A Delsarte–Yudin test of a Reed–Solomon code of length 6 and dimension 3 over GF(7) as a ground state of 1/(r² + 1) on S³⁵

N = 343 classical particles lie on the unit sphere in ℝ³⁶, and r is the chord between two. The energy E sums 1/(r² + 1) over all 58653 pairs, and E₀ is its minimum. The candidate is the values of all polynomials of degree below 3 over GF(7) at 6 fixed points, with each symbol replaced by a vertex of a regular simplex in ℝ⁶ centred at 0 and the whole vector normalized.

Bounds are rounded outwards (lower ones down, upper ones up). Unlike other decimals, differences from a bound (also as percentages) use its printed value, and shares of the slack are rounded so that they add up.

Words that differ in w places have the inner product 1 − (7/36)w. Any 3 symbols determine a word, so inclusion–exclusion counts its partners as 90 at w = 4, 108 at w = 5, 144 at w = 6.

With t = x·y = 1 − r²/2, a pair has f(t) = 1/(3 − 2t). The zonal polynomials of S³⁵ are P₁ = t, P₂ = (36t² − 1)/35, P₃ = (38t³ − 3t)/35, P₄ = (1520t⁴ − 228t² + 3)/1295, P₅ = (336t⁵ − 80t³ + 3t)/259, … Decimals are calculated from unrounded values, and then rounded.
t | partners n | f | P₂ | P₃ | P₄ | P₅
−1/6 | 144 | 3/10 | 0 | 1/108 | −5/2997 | −2/2997
1/36 | 108 | 18/53 | −1/36 | −55/23328 | 229/104976 | 397/1259712
2/9 | 90 | 9/23 | 1/45 | −26/3645 | −4267/1213785 | −82/728271
So E/N = ½ Σ n f = 350757/6095. The candidate's structure factors S_k = 1 + Σ n P_k are S₁ = 0, S₂ = 0, S₃ = 931/648, S₄ = 73255/107892, S₅ = 0.92781, so it's a 2-design. Any configuration's S_k are sums of squares, and for h = Σ c_k P_k,
2E/N = 343c₀ − h(1) + Σ n (f − h) + Σ_(k≥1) c_k S_k.
A bound needs h ≤ f and c₁, c₂, … ≥ 0.

Interpolating f at its own −1/6, −1/6, 1/36, 1/36, 2/9, 2/9 gives Newton coefficients 3/10, 9/50, 162/1325, 5832/70225, 0.06499358, 0.05086454, and h = 0.3375963 + 0.2305007 P₁ + 0.153889 P₂ + 0.101852 P₃ + 0.05778033 P₄ + 0.03920808 P₅. It proves E₀/N ≥ 57.4373, and misses the candidate by (c₃S₃ + c₄S₄ + c₅S₅)/2 ≈ 0.111.

In an ideal 3-design, the 342 partners would have Σt = −1, Σt² = 307/36, Σt³ = −1. Gauss quadrature puts them at the roots of 11016t² + 1260t − 271, that is at −0.2241, 0.1098, with weights 115.42, 226.58. Let h touch f nearby. The divided differences of f at −1/5, −1/5, 1/7, 1/7 are
order 0: 5/17, 5/17, 7/19, 7/19
order 1: 50/289, 70/323, 98/361
order 2: 700/5491, 980/6137
order 3: 9800/104329
Newton's products expand as
t + 1/5 = 1/5 + P₁
(t + 1/5)² = 61/900 + (2/5) P₁ + (35/36) P₂
(t + 1/5)²(t − 1/7) = 1/700 + (411/6650) P₁ + (1/4) P₂ + (35/38) P₃
So h = 316894/938961 + 0.2298084 P₁ + (138425/938961) P₂ + 0.0865178 P₃. The slack f − h = (9800/104329)(t + 1/5)²(t − 1/7)²/(3/2 − t) is nonnegative on [−1, 1). Hence E₀/N ≥ (343c₀ − h(1))/2 = (343 × 316894/938961 − 83593/104329)/2, and
57.4796 ≤ E₀/N ≤ 57.5484.

These bounds differ by 0.0688, which is 38% of the 0.182 saved over random positions. Of the slack, 0.6% comes from t = −1/6, 3.5% from t = 1/36, 5.4% from t = 2/9 and 90.5% from S₃.

Lower degrees give 56.88 (degree 1, contacts at −0.003) and 57.27 (degree 2, contacts at −1, 0.022).